Ground state of a quantum tree with five Dirichlet ends

The wires are AB, BC, BD, CE, CF, DG, EH, HI, IJ, JK, DO, EO, HO, IO, JO of length 1. On each, the Hamiltonian is −d²/dx². At an end marked O, ψ = 0. At the vertices A to K, ψ is continuous and its outgoing slopes add up to zero. Bound the lowest level λ₁.

Bounds are rounded outwards (lower ones down, upper ones up), and the tabulated energies are rounded up. Gaps come from the printed bounds.

The total length is 15, and cutting AB, CF, DG or JK would isolate a part from O, so rearrangement onto an interval with one free end gives λ₁ ≥ π²/900 ≥ 0.0109.

The torsion function w solves −w″ = 1. Its vertex values, named after the vertices, obey Σ(own − neighbour's)/ℓ = Σℓ/2, summed over a vertex's wires, of lengths ℓ:

2A − 2B = 1
−2A + 6B − 2C − 2D = 3
−2B + 6C − 2E − 2F = 3
−2B + 6D − 2G = 3
−2C + 6E − 2H = 3
−2C + 2F = 1
−2D + 2G = 1
−2E + 6H − 2I = 3
−2H + 6I − 2J = 3
−2I + 6J − 2K = 3
−2J + 2K = 1

So (A, B, C, D, E, F, G, H, I, J, K) = (1157, 1060, 1008, 724, 568, 1105, 821, 405, 356, 372, 469)/194.

wire | ℓ | w, with x from the first end | maximum | ∫w | ∫w²
AB | 1 | 1157/194 − x²/2 | 5.964 at A | 5.797 | 33.63
BC | 1 | 530/97 + 45x/194 − x²/2 | 5.491 at x = 45/194 | 5.413 | 29.31
BD | 1 | 530/97 − 239x/194 − x²/2 | 5.464 at B | 4.681 | 22.17
CE | 1 | 504/97 − 343x/194 − x²/2 | 5.196 at C | 4.145 | 17.61
CF | 1 | 504/97 + x − x²/2 | 5.696 at F | 5.529 | 30.59
DG | 1 | 362/97 + x − x²/2 | 4.232 at G | 4.065 | 16.55
EH | 1 | 284/97 − 33x/97 − x²/2 | 2.928 at E | 2.591 | 6.77
HI | 1 | 405/194 + 24x/97 − x²/2 | 2.118 at x = 24/97 | 2.045 | 4.19
IJ | 1 | 178/97 + 113x/194 − x²/2 | 2.005 at x = 113/194 | 1.960 | 3.84
JK | 1 | 186/97 + x − x²/2 | 2.418 at K | 2.251 | 5.09
DO | 1 | 362/97 − 627x/194 − x²/2 | 3.732 at D | 1.949 | 4.96
EO | 1 | 284/97 − 471x/194 − x²/2 | 2.928 at E | 1.547 | 3.11
HO | 1 | 405/194 − 154x/97 − x²/2 | 2.088 at H | 1.127 | 1.64
IO | 1 | 178/97 − 259x/194 − x²/2 | 1.835 at I | 1.001 | 1.28
JO | 1 | 186/97 − 275x/194 − x²/2 | 1.918 at J | 1.042 | 1.39

For a positive function, the least value of −w″/w is a lower bound (Barta), so λ₁ ≥ 1/max w ≥ 0.1676. As a trial state, w gives λ₁ ≤ ∫w/∫w² ≈ 45.14/182.1, at most 0.2479.

Grounding one more vertex (ψ = 0 there) gives a lowest level of at most λ₂. The new torsion function peaks at 3.737 for A, 51/22 for B, 5/2 for C, 153/38 for D, 9/2 for E, 4.018 for F, 4.864 for G, 11/2 for H, 267/46 for I, 59/10 for J and 5.933 for K. With B grounded it has A = 1/2, C = 20/11, D = 1, E = 18/11, F = 51/22, G = 3/2, H = 35/22, I = 18/11, J = 20/11, K = 51/22 and peaks at F and at K, so Barta gives λ₂ ≥ 0.431.

The energy of w is 45.14/182.1 ≈ 0.2479, and its variance is 15/182.1 − 0.2479² ≈ 0.02092. Temple's bound is 0.2479 − 0.02092/(0.431 − 0.2479), so λ₁ ≥ 0.1336, no better than Barta's 0.1676. Each further step solves −v″ = w and replaces w by v. The table gives its energy and variance, and Temple's bound both with λ₂ ≥ 0.431 and with λ₂ ≥ 0.623, which an exact count of levels proves.

step | upper | variance | lower, with 0.431 | with 0.623 | smaller gap/upper | time so far
1 | 0.24786 | 0.02092 | 0.1336 | 0.1920 | 23% | <1 ms
2 | 0.2243 | 0.001303 | 0.2179 | 0.2210 | 1.5% | 3 ms
3 | 0.2216166 | 0.0001522 | 0.22088 | 0.22123 | 0.17% | 5 ms
4 | 0.2212922 | 1.87×10⁻⁵ | 0.221203 | 0.221245 | 0.021% | 7 ms